Free energy of the Ising antiferromagnet in a field on the stacked trellis lattice

The infinite stacked trellis lattice has sites A and B in each cell (x,y,z). The bonds are A–A(1,0,0), A–A(0,0,1), A–B, A–B(−1,0,0), A–B(0,−1,0), B–B(1,0,0), B–B(0,0,1) and their translates, where a bare letter means cell 0. Each site has a spin + or −, and δᵢⱼ is 1 for equal spins and 0 otherwise, while uᵢ is 1 for + and 0 for −. The Boltzmann weight has a factor (3/4)^δᵢⱼ for each bond and 4^uᵢ for each site. Up to a shift of the energy's zero, that is H = −ΣJσᵢσⱼ − hΣσᵢ with βJ = −0.144 and βh = 0.693. Z sums these weights on a box of N sites with free boundaries. Bound p = lim (ln Z)/N, which is −βf per site.

Bounds are rounded outwards (lower ones down, upper ones up). Gaps and percentages come from the printed numbers, unless stated otherwise.

Give the states +, − independent probabilities (2/3, 1/3) on every site. By Gibbs–Bogoliubov, p is at least any state's entropy plus its mean log weight, here 0.6365 + (35/18) ln(3/4) + (2/3) ln 4, so p ≥ 1.0013.

Order the sites by z, then y, then x, then letter, and write the weight as a product of one factor W per site, which depends on that site and on a few earlier ones, its shield. Summing over the last site turns its W into a number R(shield), and so on backwards, so each site multiplies Z by between min R and max R. Moving a positive factor from some sites in one W to their translates in another leaves p unchanged, and can make R more even. Each site is numbered 0, and its shield 1, 2, … is the first k of its list, but always includes those before the semicolon, with which it interacts.
A: B(−1,0,0), A(−1,0,0), B(0,−1,0), A(0,0,−1); B(1,−1,0), A(1,0,−1), B(0,0,−1), B(1,0,−1), B(2,−1,0), A(2,0,−1), A(0,1,−1), B(2,0,−1)
B: A, B(−1,0,0), B(0,0,−1); B(1,0,−1), B(1,−1,0), A(1,0,−1), A(0,1,−1), B(2,−1,0), A(2,0,−1), A(1,1,−1), B(2,0,−1), B(0,1,−1)

With nothing moved, only the sites that interact with site 0 matter.
A: W = (3/4)^(δ₀₁ + δ₀₂ + δ₀₃ + δ₀₄) · 4^u₀, so R(++++) = 81/64 + 1 = 145/64, R(+++−) = R(++−+) = R(+−++) = R(−+++) = 27/16 + 3/4 = 39/16, R(+−−−) = R(−+−−) = R(−−+−) = R(−−−+) = 3 + 27/64 = 219/64, R(−−−−) = 4 + 81/256 = 1105/256, and otherwise R = 45/16.
B: W = (3/4)^(δ₀₁ + δ₀₂ + δ₀₃) · 4^u₀, so R(+++) = 27/16 + 1 = 43/16, R(++−) = R(+−+) = R(−++) = 9/4 + 3/4 = 3, R(+−−) = R(−+−) = R(−−+) = 3 + 9/16 = 57/16, R(−−−) = 4 + 27/64 = 283/64.
Hence 145/64 × 43/16 ≤ e^(2p) ≤ 1105/256 × 283/64, and 0.903 ≤ p ≤ 1.475.

At k = 3, move factors from 2 of A to 0 of A; 4 of A to 0 of A; 3 of A to 0 of B; 1 of B to 0 of A; 2 of B to 0 of B and 3 of B to 0 of B.
A: W = (3/4)^(δ₀₁ + δ₀₂ + δ₀₃ + δ₀₄) · 4^u₀ · (6/7)^(2u₀ − u₂ − u₃ − u₄) · (7/8)^u₀, so R(++++) = 2.880, R(+++−) = R(++−+) = R(+−++) = 2.497, R(++−−) = R(+−+−) = R(+−−+) = 1.688 + 0.656 = 2.344, R(+−−−) = 2.350, R(−+++) = 1.723 + 1.191 = 2.914, R(−++−) = R(−+−+) = R(−−++) = 2.734, R(−+−−) = R(−−+−) = R(−−−+) = 2.742, R(−−−−) = 2.888.
B: W = (3/4)^(δ₀₁ + δ₀₂ + δ₀₃) · 4^u₀ · (6/7)^u₀ · (8/7)^(−2u₀ + u₁ + u₂ + u₃), so R(+++) = 81/49 + 512/343 = 1079/343, R(++−) = R(+−+) = R(−++) = 27/14 + 48/49 = 285/98, R(+−−) = R(−+−) = R(−−+) = 9/4 + 9/14 = 81/28, R(−−−) = 21/8 + 27/64 = 195/64.
Hence, rounding outwards, 2.343 × 81/28 ≤ e^(2p) ≤ 2.914 × 1079/343, and 0.956 ≤ p ≤ 1.108.

Next, arbitrary moved factors are optimized for each side separately, the lower one by a local search. The upper bound is then the Markov entropy decomposition, which replaces the entropy per site by that of a site given its shield. Gaps are relative to Δ = p − 0.8829, the gain over uniformly random states, which is 0.145 at the midpoint of the best bounds.
k | shield states | p ≥ | p ≤ | gap/Δ | time
3 | 24 | 1.008 | 1.056 | 33% | 0.2 s
4 | 32 | 1.011 | 1.054 | 30% | 0.2 s
5 | 64 | 1.012 | 1.046 | 23% | 0.2 s
6 | 128 | 1.017 | 1.045 | 19% | 0.3 s
8 | 512 | 1.0244 | 1.0327 | 5.7% | 0.6 s
10 | 2,048 | 1.0254 | 1.0312 | 4.0% | 3 s
12 | 8,192 | 1.0266 | 1.0301 | 2.4% | 26 s

The Bethe approximation, 1.0295, is not excluded by the bounds. At k = 8, the upper bound is 1.475 with nothing moved, 1.0957 with one-site factors, 1.0343 with pairs and 1.0327 with triples, as with all factors. Leaving one site that doesn't interact with site 0 out of a k = 8 shield raises the unrounded upper bound by these shares of Δ: for A, B(1,−1,0) 3.6%, A(1,0,−1) 3.1%, B(0,0,−1) 3.0%, B(1,0,−1) 0.080%; for B, B(1,0,−1) 3.2%, B(1,−1,0) 3.4%, A(1,0,−1) 2.9%, A(0,1,−1) 3.5%, B(2,−1,0) 0.15%.

The local distribution that attains the k = 12 upper bound has, uncertified, ⟨δᵢⱼ⟩ = 0.491 and ⟨uᵢ⟩ = 0.658, against 0.556 and 0.667 in the product state. With the weight 4^(uᵢ) changed to w^(uᵢ), w = 10/3 gives p ≤ 0.9120 and w = 24/5 gives p ≤ 1.1520. As p is convex in ln w, with slope ⟨uᵢ⟩, chords to p ≥ 1.0266 prove 0.628 ≤ ⟨uᵢ⟩ ≤ 0.688, averaged over sites.